The monomer–dimer gas on a two-dimensional net with coordination 2, 4, 5 and 7

The infinite net has sites A, B, C and D in each cell (r₁,r₂). The bonds are A–B, A–B(−1,0), B–B(0,1), B–C, B–D, B–D(0,−1), C–C(0,1), C–D, D–D(0,1) and their translates, where a bare letter means cell 0. Dimers cover bonds, no two sharing a site, with activity z = 1/2. Bound the pressure p = lim (ln Z)/N per site.

Bounds are rounded outwards (lower ones down, upper ones up). Gaps and percentages come from the printed numbers.

By Heilmann–Lieb the matching polynomial's roots are real, with squares x ≤ 4(7 − 1) = 24. So p is the mean of g(x) = ½ ln(1 + (1/2)x), whose derivatives alternate in sign. By Godsil, ⟨xᵏ⟩ counts closed walks of length 2k on the tree of self-avoiding paths.

From A, the paths of 1, 2, … steps number 2, 12, 48, 160, 552, and the closed walks of 2, 4, … steps 2, 2² + 2×6 = 16, 2³ + 2×2×12 + 2×6² + 48 = 176, then 2180 and 28596.
From B, the paths of 1, 2, … steps number 7, 25, 86, 300, 1001, and the closed walks of 2, 4, … steps 7, 7² + 2×1 + 2×6 + 3 + 2×4 = 74, 7³ + 2×7×25 + 2×1² + 2×6² + 3² + 2×4² + 86 = 894, then 11502 and 153394.
From C, the paths of 1, 2, … steps number 4, 16, 66, 236, 804, and the closed walks of 2, 4, … steps 4, 4² + 6 + 2×3 + 4 = 32, 4³ + 2×4×16 + 6² + 2×3² + 4² + 66 = 328, then 3812 and 47576.
From D, the paths of 1, 2, … steps number 5, 23, 84, 278, 935, and the closed walks of 2, 4, … steps 5, 5² + 2×6 + 3 + 2×4 = 48, 5³ + 2×5×23 + 2×6² + 3² + 2×4² + 84 = 552, then 6884 and 89812.
With three rings of 3 bonds per cell, the mean first departs from that on the tree of all non-reversing paths at k = 3: 492 − 6×3/4 = 975/2.

For k = 0, 1, …, the moments mₖ = ⟨xᵏ⟩ begin 1, 9/2, 85/2, 975/2, 12189/2, 159689/2, 2153557/2, 29617205/2. The means of (24 − x)xᵏ begin 39/2, 131/2, 1065/2, 11211/2, 132847/2, 1678979/2.

A Gauss, Radau or Lobatto rule replaces the spectrum by a few weighted nodes with the same moments up to order K, fixing none, one or both ends of x's range as nodes. The others are the roots of a polynomial that is orthogonal under the weight which vanishes at those ends. The rule integrates a Hermite interpolant of g, whose remainder has one sign, so rules with a node at 0 give lower bounds and the others upper bounds.
K = 1: Lobatto gives (13/16) g(0) + (3/16) g(24), so p ≥ 0.240.
   Gauss gives g(9/2), so p ≤ 0.590.
K = 2: Radau gives (89/170) g(0) + (81/170) g(85/9), so p ≥ 0.415.
   Radau gives 0.9447 g(131/39) + (89/1610) g(24) ≈ 0.466 + 0.071, so p ≤ 0.537.
K = 3: Lobatto gives 0.4768 g(0) + 0.5077 g(1065/131) + 0.01553 g(24) ≈ 0 + 0.4118 + 0.0199, so p ≥ 0.431.
   Gauss, from the roots of 89x² − 1185x + 1550, gives 0.7080 g(1.470) + 0.29204 g(11.844) ≈ 0.195 + 0.283, so p ≤ 0.478.
K = 4: Radau, from the roots of 775x² − 13413x + 42720, gives 0.35812 g(0) + 0.43955 g(4.208) + 0.20233 g(13.10) ≈ 0 + 0.2489 + 0.2045, so p ≥ 0.453.
   Radau, from the roots of 12187x² − 148857x + 167208, gives 0.6712 g(1.252) + 0.3246 g(10.96) + 0.004233 g(24) ≈ 0.1631 + 0.3033 + 0.0054, so p ≤ 0.472.
K = 5: Lobatto, from the roots of 167208x² − 2731621x + 7897767, gives 0.3383 g(0) + 0.43469 g(3.7538) + 0.2260 g(12.58) + 0.001035 g(24) ≈ 0 + 0.22967 + 0.22447 + 0.00133, so p ≥ 0.4554.
   Gauss, from the roots of 30598x³ − 639803x² + 3154449x − 1919918, gives 0.5384 g(0.7064) + 0.30551 g(6.4652) + 0.156093 g(13.7384) ≈ 0.08143 + 0.22040 + 0.16101, so p ≤ 0.4629.

Gaps are relative to the last row's midpoint, p ≈ 0.460, and some odd K are skipped.
K | p ≥ | p ≤ | gap/p
6 | 0.4587 | 0.4620 | 0.72%
7 | 0.4591 | 0.4605 | 0.30%
8 | 0.45970 | 0.46032 | 0.13%
10 | 0.45988 | 0.46001 | 0.028%
12 | 0.459921 | 0.459947 | 0.0057%
These rules and 12 exact moments took 1 s. The Mayer series begins 9/8 − 85/32 + 325/32 − 12189/256 ≈ −38.99, with growing terms. At K = 8, knowing only x ≤ 48 gives p ≤ 0.46040, and having no ceiling p ≤ 0.46048, which multiply the gap by 1.1 and 1.3.

The covered share of the sites is ρ = ⟨zx/(1 + zx)⟩. Its derivatives in x alternate too, and the rules without the top node are Padé approximants. These are the first few.
ρ ≤ 9z/(2 + 9z) ≤ 0.6924
ρ ≥ 81z/(18 + 170z) ≥ 0.3932
ρ ≤ (801z + 3100z²)/(178 + 2370z + 3100z²) ≤ 0.5499
ρ ≥ (6975z + 54842z²)/(1550 + 26826z + 85440z²) ≥ 0.4734
ρ ≤ (275382z + 3157397z² + 3839836z³)/(61196 + 1279606z + 6308898z² + 3839836z³) ≤ 0.5102
K = 12 gives 0.49730 ≤ ρ ≤ 0.49754. The Bethe approximation, which ignores rings, gives p ≈ 0.46042, and that lies 0.10% of p above the upper bound.